Three-index conditions on a few orbitals: H₂CNNH, (7e, 6o)

The model geometry is C1, with these bond lengths in Å: C–N1 1.28; N1–N2 1.27; C–H1 1.09; C–H2 1.09; N2–H3 1.02. Angles: N2–N1–C 130°, H1–C–N1 118°, H2–C–N1 122°, H3–N2–N1 109°. Dihedrals: N2–N1–C–H1 167°, H2–C–N1–N2 −13°, H3–N2–N1–C 137°. H is the Coulomb Hamiltonian of 7 electrons in the 6 natural orbitals of a doublet CASSCF/cc-pVDZ solution, with 8 inner orbitals kept full. This finite model is defined by its integrals in double precision, and its lower bounds say nothing about the continuum.

Orbitals (main atomic weights):
1: σ(C–N1); N1 2s 34%, N1 2p 32%, C 2p 15%
2: σ(C–N1); N1 2p 62%, C 2p 18%
3: π(C–N1); N1 2p 51%, C 2p 44%
4: π*(N1–N2); N2 2p 71%, N1 2p 13%
5: π*(C–N1); C 2p 46%, N1 2p 44%
6: σ*(C–N1); C 2p 31%, N1 2p 24%, C 2s 23%

The determinant Φ with occupations |222100⟩ and unpaired spins up lies at −148.4162 hartree. E is H's lowest doublet eigenvalue, in millihartree (mEh) from there, and −E will be called the correlation energy. On which orbitals must T1 and T2′ be imposed to mend the DQG lower bound?

Energy bounds are rounded outwards (lower ones down, upper ones up). The gaps and percentages that follow come from the printed numbers.

⟨H⟩ is linear in the one- and two-electron density matrices (the moments), so its minimum under conditions that every state obeys is a lower bound, here certified in interval arithmetic. The minimizing moments are called the optimum. With annihilators a, occupations n = a†a and their total N, ⟨B†B⟩ ≥ 0 for any linear combination B of monomials aa (D), a†a† (Q) or a†a (G). For aaa (T1) or a†aa (T2), the three-electron terms cancel in ⟨B†B + BB†⟩ ≥ 0. T2′ is ⟨B†B + CC†⟩ ≥ 0, where C is of type a†aa and B adds single annihilators to it. With S_z = S = 1/2, the sum rules are ⟨X(N↑ − 4)⟩ = ⟨X(N↓ − 3)⟩ = ⟨XS₊⟩ = 0 for X = 1 or a†a.

Full CI (210 doublet functions) gives a state Ψ with the leading weights |222100⟩ 0.940, |220120⟩ 0.024, |211111⟩ 0.0065, |212110⟩ 0.0054, |220210⟩ 0.0033, |221110⟩ 0.0031 and occupations 1.989, 1.978, 1.926, 1.005, 0.084, 0.019. Ψ proves E ≤ −72.9185 and is numerically exact, so a lower bound's gap to that is its own slack. DQG gives E ≥ −76.80 in 1.3 s, a gap of 3.8815 mEh, or 5.3% of the correlation energy.

Restricted to k orbitals, T1 and T2′ are matrices with one row for each operator, or C(2k,3) + 2k C(2k,2) + 2k rows. The DQG optimum, with (uncertified) occupations 1.986, 1.975, 1.920, 1.006, 0.092, 0.021, violates them by over 10⁻⁵ on 1 of the 15 pairs, 9 of the 20 triples and 15 of the 15 quadruples of orbitals. An eigenvalue is the least value of a condition's mean square over B with coefficients of norm 1. Each line below adds the conditions on one of the most violated sets to DQG, or on all sets of a size at once, as separate matrices.
orbitals | rows | lowest eigenvalue | E ≥ | DQG gap closed
{3,6} | 32 | −0.00086 | −76.78 | 0.5%
{3,4,6} | 116 | −0.0016 | −76.74 | 1.5%
{3,5,6} | 116 | −0.0014 | −76.76 | 1.0%
{2,3,6} | 116 | −0.0014 | −76.74 | 1.5%
{3,4,5,6} | 288 | −0.0025 | −76.60 | 5.2%
{1,3,4,5} | 288 | −0.0024 | −76.71 | 2.3%
{2,3,5,6} | 288 | −0.0024 | −76.48 | 8.2%
{2,3,4,6} | 288 | −0.0022 | −76.62 | 4.6%
all pairs | 480 | – | −76.78 | 0.5%
all triples | 2320 | – | −76.62 | 4.6%
all quadruples | 4320 | – | −75.93 | 22%

Now grow the best of those quadruples, 2 [σ(C–N1)], 3 [π(C–N1)], 5 [π*(C–N1)] and 6 [σ*(C–N1)], by adding each time the orbital that exposes the lowest eigenvalue. The DQG optimum violates T1 on the set. Take B₁ = a₆↑a₅↓a₅↑, B₂ = a₆↓a₆↑a₃↑ and B₃ = a₆↑a₅↑a₂↓ (braces are anticommutators).
rounded mean of | Ψ | DQG
{B₁†, B₁} = n₅↑n₅↓n₆↑ + (1−n₅↑)(1−n₅↓)(1−n₆↑) = 1 − n₅↑ − n₅↓ − n₆↑ + n₅↑n₅↓ + n₅↑n₆↑ + n₅↓n₆↑ | 0.9404 | 0.9366
{B₂†, B₂} = n₃↑n₆↑n₆↓ + (1−n₃↑)(1−n₆↑)(1−n₆↓) | 0.0334 | 0.0361
{B₃†, B₃} = n₂↓n₅↑n₆↑ + (1−n₂↓)(1−n₅↑)(1−n₆↑) | 0.0035 | 0.0032
{B₁†, B₂} = −[n₆↑ + (1−n₆↑)]a†₅↑a†₅↓a₆↓a₃↑ = −a†₅↑a†₅↓a₆↓a₃↑ | 0.0007 | 0.0008
{B₁†, B₃} = −[n₅↑n₆↑ − (1−n₅↑)(1−n₆↑)]a†₅↓a₂↓ = (1 − n₅↑ − n₆↑)a†₅↓a₂↓ | −0.0292 | −0.0335
{B₂†, B₃} = −[n₆↑ + (1−n₆↑)]a†₃↑a†₆↓a₅↑a₂↓ = −a†₃↑a†₆↓a₅↑a₂↓ | −0.0073 | −0.0094
For B = B₁ + 5B₂ + 21B₃, the last column gives ⟨B†B + BB†⟩ = 0.9366 + 25×0.0361 + 441×0.0032 + 10×0.0008 − 42×0.0335 − 210×0.0094 = −0.1227, against 0.5665 in Ψ.
The DQG optimum violates T2′ on the set. Take B₁ = a†₂↓a₆↑a₃↑ and B₂ = a†₆↓a₆↑a₅↑.
rounded mean of | Ψ | DQG
{B₁†, B₁} = (1−n₂↓)n₃↑n₆↑ + n₂↓(1−n₃↑)(1−n₆↑) = n₂↓ − n₂↓n₃↑ − n₂↓n₆↑ + n₃↑n₆↑ | 0.0329 | 0.0364
{B₂†, B₂} = n₅↑n₆↑(1−n₆↓) + (1−n₅↑)(1−n₆↑)n₆↓ | 0.0027 | 0.0012
{B₁†, B₂} = [n₆↑ + (1−n₆↑)]a†₃↑a†₆↓a₅↑a₂↓ = a†₃↑a†₆↓a₅↑a₂↓ | 0.0073 | 0.0094
In the last column the cross term's size exceeds the Cauchy–Schwarz limit √(0.0364×0.0012) = 0.0066. For B = B₁ − 3B₂, ⟨B†B + BB†⟩ = 0.0364 + 9×0.0012 − 6×0.0094 = −0.0092, against 0.0134 in Ψ. With 288 rows on {2,3,5,6} (1.0 s), E ≥ −76.48: 8.2% of the DQG gap is closed.

Adding orbital 1 or 4 would expose an eigenvalue of −0.0024 or −0.0027, so 4 [π*(N1–N2)] is next. The previous optimum violates T1 on the enlarged set. Take B₁ = a₆↓a₅↓a₄↓, B₂ = a₆↓a₅↓a₃↓ and B₃ = a₆↓a₄↓a₂↓.
rounded mean of | Ψ | optimum
{B₁†, B₁} = n₄↓n₅↓n₆↓ + (1−n₄↓)(1−n₅↓)(1−n₆↓) = 1 − n₄↓ − n₅↓ − n₆↓ + n₄↓n₅↓ + n₄↓n₆↓ + n₅↓n₆↓ | 0.94297 | 0.94161
{B₂†, B₂} = n₃↓n₅↓n₆↓ + (1−n₃↓)(1−n₅↓)(1−n₆↓) | 0.00654 | 0.00718
{B₃†, B₃} = n₂↓n₄↓n₆↓ + (1−n₂↓)(1−n₄↓)(1−n₆↓) | 0.00197 | 0.00145
{B₁†, B₂} = [n₅↓n₆↓ − (1−n₅↓)(1−n₆↓)]a†₄↓a₃↓ = −(1 − n₅↓ − n₆↓)a†₄↓a₃↓ | −0.00759 | −0.00547
{B₁†, B₃} = −[n₄↓n₆↓ − (1−n₄↓)(1−n₆↓)]a†₅↓a₂↓ = (1 − n₄↓ − n₆↓)a†₅↓a₂↓ | −0.03007 | −0.03358
{B₂†, B₃} = [n₆↓ + (1−n₆↓)]a†₃↓a†₅↓a₄↓a₂↓ = a†₃↓a†₅↓a₄↓a₂↓ | 0.00196 | 0.00209
For B = B₁ − 6B₂ + 23B₃, the last column gives ⟨B†B + BB†⟩ = 0.94161 + 36×0.00718 + 529×0.00145 + 12×0.00547 − 46×0.03358 − 276×0.00209 = −0.08874, against 0.38744 in Ψ.
The previous optimum violates T2′ on the enlarged set. Take B₁ = a†₃↑a₆↓a₄↓, B₂ = a†₅↑a₄↓a₂↓ and B₃ = a†₆↑a₆↓a₂↓.
rounded mean of | Ψ | optimum
{B₁†, B₁} = (1−n₃↑)n₄↓n₆↓ + n₃↑(1−n₄↓)(1−n₆↓) = n₃↑ − n₃↑n₄↓ − n₃↑n₆↓ + n₄↓n₆↓ | 0.94943 | 0.94700
{B₂†, B₂} = n₂↓n₄↓(1−n₅↑) + (1−n₂↓)(1−n₄↓)n₅↑ | 0.00401 | 0.00234
{B₃†, B₃} = n₂↓(1−n₆↑)n₆↓ + (1−n₂↓)n₆↑(1−n₆↓) | 0.00194 | 0.00157
{B₁†, B₂} = −[n₄↓ + (1−n₄↓)]a†₅↑a†₆↓a₃↑a₂↓ = −a†₅↑a†₆↓a₃↑a₂↓ | 0.04503 | 0.04331
{B₁†, B₃} = −[n₆↓ + (1−n₆↓)]a†₄↓a†₆↑a₃↑a₂↓ = −a†₄↓a†₆↑a₃↑a₂↓ | −0.00390 | −0.00262
{B₂†, B₃} = [n₂↓ + (1−n₂↓)]a†₄↓a†₆↑a₆↓a₅↑ = a†₄↓a†₆↑a₆↓a₅↑ | −0.00057 | −0.00122
For B = B₁ − 18B₂ − 11B₃, the last column gives ⟨B†B + BB†⟩ = 0.94700 + 324×0.00234 + 121×0.00157 − 36×0.04331 + 22×0.00262 − 396×0.00122 = −0.08951, against 0.72241 in Ψ. With 580 rows on {2,3,4,5,6} (3.0 s), E ≥ −75.78: 26% of the DQG gap is closed.

Orbital 1 [σ(C–N1)] comes last. The previous optimum violates T1 on the enlarged set. Take B₁ = a₅↓a₃↓a₁↓, B₂ = a₅↓a₃↓a₂↓ and B₃ = a₆↓a₂↓a₁↓.
rounded mean of | Ψ | optimum
{B₁†, B₁} = n₁↓n₃↓n₅↓ + (1−n₁↓)(1−n₃↓)(1−n₅↓) = 1 − n₁↓ − n₃↓ − n₅↓ + n₁↓n₃↓ + n₁↓n₅↓ + n₃↓n₅↓ | 0.00197 | 0.00196
{B₂†, B₂} = n₂↓n₃↓n₅↓ + (1−n₂↓)(1−n₃↓)(1−n₅↓) | 0.00169 | 0.00162
{B₃†, B₃} = n₁↓n₂↓n₆↓ + (1−n₁↓)(1−n₂↓)(1−n₆↓) | 0.00083 | 0.00082
{B₁†, B₂} = [n₃↓n₅↓ − (1−n₃↓)(1−n₅↓)]a†₁↓a₂↓ = −(1 − n₃↓ − n₅↓)a†₁↓a₂↓ | 0.00111 | 0.00159
{B₁†, B₃} = [n₁↓ + (1−n₁↓)]a†₃↓a†₅↓a₆↓a₂↓ = a†₃↓a†₅↓a₆↓a₂↓ | 0.00055 | 0.00058
{B₂†, B₃} = −[n₂↓ + (1−n₂↓)]a†₃↓a†₅↓a₆↓a₁↓ = −a†₃↓a†₅↓a₆↓a₁↓ | −0.00034 | −0.00055
For B = B₁ − B₂ − B₃, the last column gives ⟨B†B + BB†⟩ = 0.00196 + 0.00162 + 0.00082 − 2×0.00159 − 2×0.00058 − 2×0.00055 = −0.00104, against 0.00049 in Ψ.
The previous optimum violates T2′ on the enlarged set. Take B₁ = a†₄↑a₆↓a₅↓, B₂ = a†₄↑a₆↓a₁↓ and B₃ = a†₄↑a₆↓a₂↓.
rounded mean of | Ψ | optimum
{B₁†, B₁} = (1−n₄↑)n₅↓n₆↓ + n₄↑(1−n₅↓)(1−n₆↓) = n₄↑ − n₄↑n₅↓ − n₄↑n₆↓ + n₅↓n₆↓ | 0.950095 | 0.947776
{B₂†, B₂} = n₁↓(1−n₄↑)n₆↓ + (1−n₁↓)n₄↑(1−n₆↓) | 0.003792 | 0.004441
{B₃†, B₃} = n₂↓(1−n₄↑)n₆↓ + (1−n₂↓)n₄↑(1−n₆↓) | 0.003209 | 0.002981
{B₁†, B₂} = [(1−n₄↑)n₆↓ − n₄↑(1−n₆↓)]a†₅↓a₁↓ = −(n₄↑ − n₆↓)a†₅↓a₁↓ | −0.017700 | −0.017886
{B₁†, B₃} = [(1−n₄↑)n₆↓ − n₄↑(1−n₆↓)]a†₅↓a₂↓ = −(n₄↑ − n₆↓)a†₅↓a₂↓ | 0.030142 | 0.032392
{B₂†, B₃} = [(1−n₄↑)n₆↓ − n₄↑(1−n₆↓)]a†₁↓a₂↓ = −(n₄↑ − n₆↓)a†₁↓a₂↓ | −0.002621 | −0.003398
For B = B₁ − 28B₂ − 42B₃, the last column gives ⟨B†B + BB†⟩ = 0.947776 + 784×0.004441 + 1764×0.002981 + 56×0.017886 − 84×0.032392 − 2352×0.003398 = −0.023404, against 1.878379 in Ψ. With 1,024 rows on {1,2,3,4,5,6} (11 s), E ≥ −73.0334: 97% of the DQG gap is closed, and 0.1149 mEh (0.16% of the correlation energy) is left.

Leaving one orbital out loses part of the full gain, from DQG to T1 and T2′ on all orbitals:
orbital | occupation in Ψ | E ≥ | share of the full gain lost
1 [σ(C–N1)] | 1.989 | −75.78 | 73%
2 [σ(C–N1)] | 1.978 | −76.22 | 85%
3 [π(C–N1)] | 1.926 | −75.47 | 65%
4 [π*(N1–N2)] | 1.005 | −74.788 | 47%
5 [π*(C–N1)] | 0.084 | −75.62 | 69%
6 [σ*(C–N1)] | 0.019 | −75.91 | 76%